Handy–Bessis bounds for the potential −0.4x⁶ + 0.75x⁴ − 0.2x² on −2 < x < 2

A particle is held in −2 < x < 2 by hard walls, where ψ = 0. It has H = ½p² + V, with V = −0.4x⁶ + 0.75x⁴ − 0.2x² and ħ = m = 1. V has local minima of −0.0145 at x ≈ ±0.390; a local maximum of 0 at x = 0; local maxima of 0.155 at x ≈ ±1.05. Bound the lowest level, E₀.

Bounds, including derived ones, are rounded outwards (lower ones down, upper ones up). Widths and widening factors come from the printed numbers.

The lowest state has no node, so μₜ = ∫xᵗψ dx are the moments of a positive measure. For a test function h, (H − E)h = R with
  R = −0.5h″ + (−0.4x⁶ + 0.75x⁴ − 0.2x² − E)h.
At E = E₀, ∫Rψ dx = −σh(−2) − σh(2), where σ = 0.5|ψ′| at x = 2. Taking h = xᵗ for even t gives
  −0.4μₜ₊₆ + 0.75μₜ₊₄ − 0.2μₜ₊₂ − Eμₜ − 0.5t(t − 1)μₜ₋₂ + 2σ·2ᵗ = 0
With μ₀ = 1, in terms of E, μ₂, μ₄ and μ₆,
  σ = 0.5E + 0.1μ₂ − 0.375μ₄ + 0.2μ₆
  μ₈ = −2.5 + 10E + 2μ₂ − 2.5Eμ₂ − 8μ₄ + 5.875μ₆
  μ₁₀ = (−300 + 3760E − 208μ₂ − 300Eμ₂ − 2880μ₄ − 160Eμ₄ + 1697μ₆)/64
  μ₁₂ = (−3860 + 135760E + 12752μ₂ − 3860Eμ₂ − 121792μ₄ − 2400Eμ₄ + 56719μ₆ − 1280Eμ₆)/512
  μ₁₄ = (−48300 + 4563120E − 102400E² + 722224μ₂ − 68780Eμ₂ + 25600E²μ₂ − 3700800μ₄ + 51040Eμ₄ + 1558337μ₆ − 79360Eμ₆)/4096

Their Hankel matrix must be positive, also when weighted by 4 − x². For instance,
  μ₄μ₈ − μ₆² = −2.5μ₄ + 10Eμ₄ + 2μ₂μ₄ − 2.5Eμ₂μ₄ − 8μ₄² + 5.875μ₄μ₆ − μ₆² ≥ 0
Where that fails, some h has R > 0 and is not negative at a wall, which the integral above forbids at E₀. At E = −0.2,
  h = −x⁶ + 3x⁴ − 2x² + 24.3
  h″ = −30x⁴ + 36x² − 4
  R = 0.4x¹² − 1.95x¹⁰ + 3.25x⁸ − 12.02x⁶ + 34.225x⁴ − 23.26x² + 6.86
R is positive for −2 < x < 2, with minimum 1.5 at x ≈ ±1.73. As h > 0 too, the local energy E + R/h exceeds E, and E₀ > −0.2 (Barta).
At E = 0.13,
  h = x¹² − 7x¹⁰ + 3x⁸ + 30x⁶ − 13x⁴ − 193x² + 1364.6
  h″ = 132x¹⁰ − 630x⁸ + 168x⁶ + 900x⁴ − 156x² − 386
  R = −0.4x¹⁸ + 3.55x¹⁶ − 6.65x¹⁴ − 8.48x¹² − 37.99x¹⁰ + 376.06x⁸ − 775.89x⁶ + 613.74x⁴ − 169.83x² + 15.602
R is positive for −2 < x < 2, with minimum 0.53 at x ≈ ±0.461. Also h > 0, so E₀ > 0.13.
At E = 0.5,
  h = −x⁴ + 20x² − 63.9
  h″ = −12x² + 40
  R = 0.4x¹⁰ − 8.75x⁸ + 40.76x⁶ − 51.425x⁴ + 8.78x² + 11.95
R is positive for −2 < x < 2, with minimum 1.5 at x ≈ ±1.05. Here h(2) = 0.1, and h changes sign just inside the walls. Kept only where h < 0, so that hR < 0, the test function is a trial state of energy below E, so E₀ < 0.5.
At E = 0.165,
  h = −x¹² + 7x¹⁰ − 4x⁸ − 28x⁶ + 13x⁴ + 210x² − 1303
  h″ = −132x¹⁰ + 630x⁸ − 224x⁶ − 840x⁴ + 156x² + 420
  R = 0.4x¹⁸ − 3.55x¹⁶ + 7.05x¹⁴ + 6.965x¹² + 39.445x¹⁰ − 382.99x⁸ + 792.72x⁶ − 601.395x⁴ + 147.95x² + 4.995
R is positive for −2 < x < 2, with minimum 1.6 at x ≈ ±0.826. Here h(2) = 1, and h changes sign just inside the walls, so E₀ < 0.165.
The table has the best bounds found as more moments are used, each with an exactly checked h. Diagonalization guides the search for E. The interval's width is relative to the first excitation energy, E₁ − E₀ ≈ 0.553.

moments up to | largest parity block | E₀ | width | seconds
x⁶ | 2 | ≥ −14.50 | — | 0.05
x⁸ | 3 | ≥ −7.44 | — | 0.07
x¹⁰ | 3 | [−1.07, 0.43] | 2.7 | 0.07
x¹² | 4 | [−0.08, 0.39] | 0.85 | 0.06
x¹⁴ | 4 | [−0.01, 0.37] | 0.69 | 0.06
x¹⁶ | 5 | [0.08, 0.21] | 0.24 | 0.06
x²⁰ | 6 | [0.140, 0.1492] | 0.017 | 0.08
x²⁴ | 7 | [0.1459, 0.14690] | 0.0018 | 0.09
x²⁸ | 8 | [0.146451, 0.146506] | 9.9×10⁻⁵ | 0.1
x³² | 9 | [0.1464720, 0.1464741] | 3.8×10⁻⁶ | 0.1
x⁴⁰ | 11 | [0.146472962, 0.146472965] | 5.4×10⁻⁹ | 0.2

With moments up to x²⁰: leaving out the matrix weighted by 4 − x² widens the interval to [0.116, 0.1492], by a factor of 3.6.

Let E* be the lowest level for odd states. With test functions x h, and now μₜ = ∫xᵗ x ψ dx and σ = 0.5x |ψ′| at x = 2,
  R = −0.5h″ − x⁻¹h′ + (−0.4x⁶ + 0.75x⁴ − 0.2x² − E)h
  −0.4μₜ₊₆ + 0.75μₜ₊₄ − 0.2μₜ₊₂ − Eμₜ − 0.5t(t + 1)μₜ₋₂ + 2σ·2ᵗ = 0
  σ = 0.5E + 0.1μ₂ − 0.375μ₄ + 0.2μ₆
  μ₈ = −7.5 + 10E + 2μ₂ − 2.5Eμ₂ − 8μ₄ + 5.875μ₆
  μ₁₀ = (−900 + 3760E − 848μ₂ − 300Eμ₂ − 2880μ₄ − 160Eμ₄ + 1697μ₆)/64
At E = 0.68,
  h = x¹² − 4x¹⁰ − 20x⁸ + 70x⁶ + 30x⁴ − 743x² + 3133
  h′ = 12x¹¹ − 40x⁹ − 160x⁷ + 420x⁵ + 120x³ − 1486x
  h″ = 132x¹⁰ − 360x⁸ − 1120x⁶ + 2100x⁴ + 360x² − 1486
  R = −0.4x¹⁸ + 2.35x¹⁶ + 4.8x¹⁴ − 42.88x¹² − 30.78x¹⁰ + 539.3x⁸ − 1144.05x⁶ + 1007.95x⁴ − 421.36x² + 98.56
R is positive for −2 < x < 2, with minimum 3.6 at x ≈ ±1.74. Also h > 0, so E* > 0.68.
At E = 0.71,
  h = −x¹² + 5x¹⁰ + 11x⁸ − 52x⁶ − 22x⁴ + 635x² − 2699.8
  h′ = −12x¹¹ + 50x⁹ + 88x⁷ − 312x⁵ − 88x³ + 1270x
  h″ = −132x¹⁰ + 450x⁸ + 616x⁶ − 1560x⁴ − 264x² + 1270
  R = 0.4x¹⁸ − 2.75x¹⁶ − 0.45x¹⁴ + 28.76x¹² + 42.05x¹⁰ − 542.91x⁸ + 1201.49x⁶ − 1044.23x⁴ + 309.11x² + 11.858
R is positive for −2 < x < 2, with minimum 2.2 at x ≈ ±1.51. Here h(2) = 0.2, and h changes sign just inside the walls, so E* < 0.71.
Moments up to x⁴⁰ put E* in [0.699680355, 0.699680356], and E* − E₀ in [0.553207390, 0.553207394].